Building the Kantorovich potential of four electrons on 8 sites of a Lieb lattice

A finite lattice model has four electrons, at most one per site. The sites are A (1,0), B (0,1), C (1,1), D (2,1), E (1,2), F (1,3), G (2,3), H (1,4):

    A
  B C D
    E
    F G
    H

The softened Coulomb pair energy 240/(r + 2) is rounded to w = 80, 70, 60, 57, 50, 48, 46, 40 at squared distances r² = 1, 2, 4, 5, 8, 9, 10, 16. The mean occupations are ρ = A 0.2, B 0.3, C 0.4, D 0.3, E 0.9, F 0.7, G 0.9, H 0.3. A plan is a mixture of configurations (lists of occupied sites) with these means, and V is the least mean repulsion of any plan. No quantum state with these occupations has less.

The pair energies are
   B  C  D  E  F  G  H
A 70 80 70 60 48 46 40
B    80 60 70 57 50 46
C       80 80 60 57 48
D          70 57 60 46
E             80 70 60
F                80 80
G                   70

Given any potential u on the sites, call a configuration's repulsion minus its sum of u its net energy. If c is the lowest of the 70 net energies, averaging gives V ≥ c + Σ u_i ρ_i. Start from the Hartree potential Σ_{j≠i} w_ij ρ_j, rounded: u = A 215, B 226, C 244, D 235, E 223, F 236, G 205, H 228. The lowest is BDFH, with c = 346 − 226 − 235 − 236 − 228 = −579, so V ≥ −579 + 897.7 = 318.7.

If every lowest configuration has at most k electrons in a set S, but ρ(S) > k, raising u on S by δ gains δ(ρ(S) − k), until a fuller configuration ties. Each step scans many sets for an S with a large gain. It lists the configurations that are lowest, then one that ties with them soonest and its present net energy.
1. S = EFG has ρ = 2.5 but gets 1 from BDFH. BDFG has 2 there, at 364 − 226 − 235 − 236 − 205 = −538, so δ = 41. Now u = (215, 226, 244, 235, 264, 277, 246, 228), c = −620, V ≥ 380.2.
2. S = BCEGH has ρ = 2.8 but gets 2 from BDFG, BDFH. BCFG has 3 there, at 384 − 226 − 244 − 277 − 246 = −609, so δ = 11. Now u = (215, 237, 255, 235, 275, 277, 257, 239), c = −642, V ≥ 389.
3. S = DE has ρ = 1.2 but gets at most 1 from BCFG, BDFG, BDFH, BEGH. BDEH has 2 there, at 352 − 237 − 235 − 275 − 239 = −634, so δ = 8. Now u = (215, 237, 255, 243, 283, 277, 257, 239), c = −650, V ≥ 390.6.
4. S = ACEF has ρ = 2.2 but gets 1 from BDEH, BDFG, BDFH, BEGH. AEFG has 3 there, at 384 − 215 − 283 − 277 − 257 = −648, so δ = 2/2 = 1. Now u = (216, 237, 256, 243, 284, 278, 257, 239), c = −651, V ≥ 391.8.
5. S = BCEF has ρ = 2.3 but gets 2 from AEFG, BDEH, BDFG, BDFH, BEGH, CEGH, DEFH. BEFG has 3 there, at 407 − 237 − 284 − 278 − 257 = −649, so δ = 2. Now u = (216, 239, 258, 243, 286, 280, 257, 239), c = −655, V ≥ 392.4.
6. S = DEG has ρ = 2.1 but gets at most 2 from AEFG, BDEH, BDFG, BDFH, BEFG, BEGH, CEFH, CEGH, DEFH. DEFG has 3 there, at 417 − 243 − 286 − 280 − 257 = −649, so δ = 6. Now u = (216, 239, 258, 249, 292, 280, 263, 239), c = −667, V ≥ 393.
7. S = CF has ρ = 1.1 but gets at most 1 from AEFG, BDEH, BDFG, BEFG, BEGH, CEGH, DEFG, DEFH, DEGH. CEFG has 2 there, at 427 − 258 − 292 − 280 − 263 = −666, so δ = 1. Now u = (216, 239, 259, 249, 292, 281, 263, 239), c = −668, V ≥ 393.1.
8. S = ABCDE has ρ = 2.1 but gets 2 from AEFG, BDFG, BEFG, CEFG, CEGH, DEFG, DEFH. BDEF has 3 there, at 394 − 239 − 249 − 292 − 281 = −667, so δ = 1. Now u = (217, 240, 260, 250, 293, 281, 263, 239), c = −670, V ≥ 393.2.

The lowest configurations can now be mixed into ρ, and such a plan attains the bound:
probability | configuration | repulsion | sum of u
0.3 | CEGH | 80 + 57 + 48 + 70 + 60 + 70 = 385 | 1055
0.2 | AEFG | 60 + 48 + 46 + 80 + 70 + 80 = 384 | 1054
0.1 | BDEF | 60 + 70 + 57 + 70 + 57 + 80 = 394 | 1064
0.1 | BDFG | 60 + 57 + 50 + 57 + 60 + 80 = 364 | 1034
0.1 | BEFG | 70 + 57 + 50 + 80 + 70 + 80 = 407 | 1077
0.1 | CEFG | 80 + 60 + 57 + 80 + 70 + 80 = 427 | 1097
0.1 | DEFG | 70 + 57 + 60 + 80 + 70 + 80 = 417 | 1087
Hence V = 0.3·385 + 0.2·384 + 0.1·394 + 0.1·364 + 0.1·407 + 0.1·427 + 0.1·417 = 393.2, which is 55.4 below the mean field, Σ_{i<j} w_ij ρ_i ρ_j = 448.6. Relative to that 55.4, the gap was 134% initially, 7.6% after step 2, 2.5% after step 4, 0.36% after step 6 and 0.18% after step 7.

Other starting points would have given:
trial potential | u, rounded | lowest | V ≥ | gap
zero | 0, 0, 0, 0, 0, 0, 0, 0 | ABGH | 322 | 129%
the Fermi–Amaldi potential, 3/4 of Σ_{j≠i} w_ij ρ_j | 161, 169, 183, 176, 167, 177, 154, 171 | BDFH | 326 | 121%
the potential of ρ less the one unit of charge nearest the site (its own first) | 155, 173, 196, 182, 215, 212, 197, 172 | BDFG | 386.7 | 12%